Can HeH₃⁴⁺ as a piece of the square lattice hold together at any size?

Nuclei 1–4, of charges 1, 1, 2, 1, are fixed in the xy plane at (0,0), (0,1), (1,1) and (2,1), in units of a. An electron in ℝ³, at distances r₁, …, r₄ from them, has H = −½Δ − 1/r₁ − 1/r₂ − 2/r₃ − 1/r₄ in atomic units. Does its ground energy E(a), plus the nuclear repulsion, ever fall below He⁺'s −2? If the charges are multiplied by t, below which t* does some size fall under the scaled atom's −2t²?

Bounds are rounded outwards (lower ones down, upper ones up), with coefficients of −1/a² rounded up and sizes after "up to" rounded down. The gap comes from the printed bounds.

The point group is Cs, and no two sites are equivalent. The repulsion is u/a with u = 5/1 + 2/1.41 + 1/2 + 1/2.24, which with exact distances is between 7.36 and 7.37. So HeH₃⁴⁺ can be bound only where B = a(−2 − E) exceeds u.

Large a. For any vector field F, ‖∇ψ + Fψ‖² ≥ 0 shows that E is above the least value of W = potential + ½div F − ½F². Take F radial, of size Z(1 − r²/(0.5a)²), within 0.5a of each nucleus Z, and zero elsewhere. There the other charges Z′, at distances xa, attract by at most Φ/a + Gr/a², with Φ = Σ Z′/x and G = Σ Z′/(x(x − 0.5)). So W ≥ −Z²/2 − Φ/a − Gr/a² + (Z²r²/2 − 2Zr)/(0.5a)². Minimizing over r leaves −Z²/2 − Φ/a − (2 + 0.25G/Z)²/(0.5a²). Outside, W is harmonic, and it jumps up on leaving a sphere, so it is no lower. With exact distances and Φ and G rounded up, E is above the least of these:
site 1: Φ = 1/1 + 2/1.41 + 1/2.24 ≈ 2.87 and G = 1/(1×0.5) + 2/(1.41×0.914) + 1/(2.24×1.74) ≈ 3.81, giving −0.5 − 2.87/a − 17.5/a²;
site 2: Φ = 3/1 + 1/2 ≈ 3.5 and G = 3/(1×0.5) + 1/(2×1.5) ≈ 6.34, giving −0.5 − 3.5/a − 25.8/a²;
site 3: Φ = 2/1 + 1/1.41 ≈ 2.71 and G = 2/(1×0.5) + 1/(1.41×0.914) ≈ 4.78, giving −2 − 2.71/a − 13.5/a²;
site 4: Φ = 2/1 + 1/2 + 1/2.24 ≈ 2.95 and G = 2/(1×0.5) + 1/(2×1.5) + 1/(2.24×1.74) ≈ 4.6, giving −0.5 − 2.95/a − 19.9/a².

Small a. E rises with a (Lieb–Simon) from the united atom's −12.5, so B ≤ u up to a = 7.36/10.5 ≥ 0.7. Birman–Schwinger floors carry that on. They keep 3 shells of Sturmians a site, and overstate the attraction by giving all later shells the next one's strength, 1/4:
E(0.7) ≥ −5.74 covers a ≤ 7.36/3.74, so up to 1.9.
E(1.9) ≥ −3.9 covers a ≤ 7.36/1.9, so up to 3.8.
From 3.8 on, the large-a formula gives B ≤ 6.3 ≤ 7.36. So no size of this HeH₃⁴⁺ is bound. With 1 and 2 shells the steps only get to 1.7 and 2.9. It takes 2 steps with 3 shells (40 ms) and 2 steps with 4 shells (60 ms).

Charges times t, at size a/t, have t² times the energy and t³ times the repulsion, so t* = sup B/u. (Below it the cluster beats one atom and bare nuclei, though it may still break up in other ways.) The floors below use 10 shells, or where starred Neumann bracketing with a sphere around each nucleus. Between rows E rises, and a²E lies above its chord, being a minimum of functions linear in a. That gives a ceiling on B throughout the stretch from the row before. The last column, from Gaussians, is uncertified.
a | E ≥ | B ≤ | B ≤, throughout | B ≈
0.25 | −8.904 | 1.73 | 2.23 | 1.73
0.5 | −6.697 | 2.35 | 2.35 | 2.35
0.75 | −5.471 | 2.61 | 2.61 | 2.60
1 | −4.707 | 2.71 | 2.72 | 2.70
1.25 | −4.196 | 2.75 | 2.76 | 2.73
1.5 | −3.838 | 2.76 | 2.78 | 2.74
2 | −3.386 | 2.78 | 2.84 | 2.73
2.5 | −3.123 | 2.81 | 2.85 | 2.72
3 | −2.956 | 2.87 | 2.89 | 2.71
4 | −2.765 | 3.06 | 3.13 | 2.71
5 | −2.670 | 3.35 | 3.37 | 2.71
6 | −2.622 | 3.74 | 3.74 | 2.71
7.5 | −2.552* | 4.14 | 4.18 | 2.71
10 | −2.381* | 3.81 | 4.35 | 2.71
Beyond 10, the large-a formula gives B ≤ 4.06. At a = 1.25 a Sturmian trial function has E ≤ −4.172, so B reaches 2.71. The ceiling 4.35 comes from 7.5 ≤ a ≤ 10, where B is really about 2.71, so most of the slack there is in the floors. So 2.71/7.37 ≤ t* ≤ 4.35/7.36, or t* is in [0.367, 0.592], a gap of 61% of the lower end.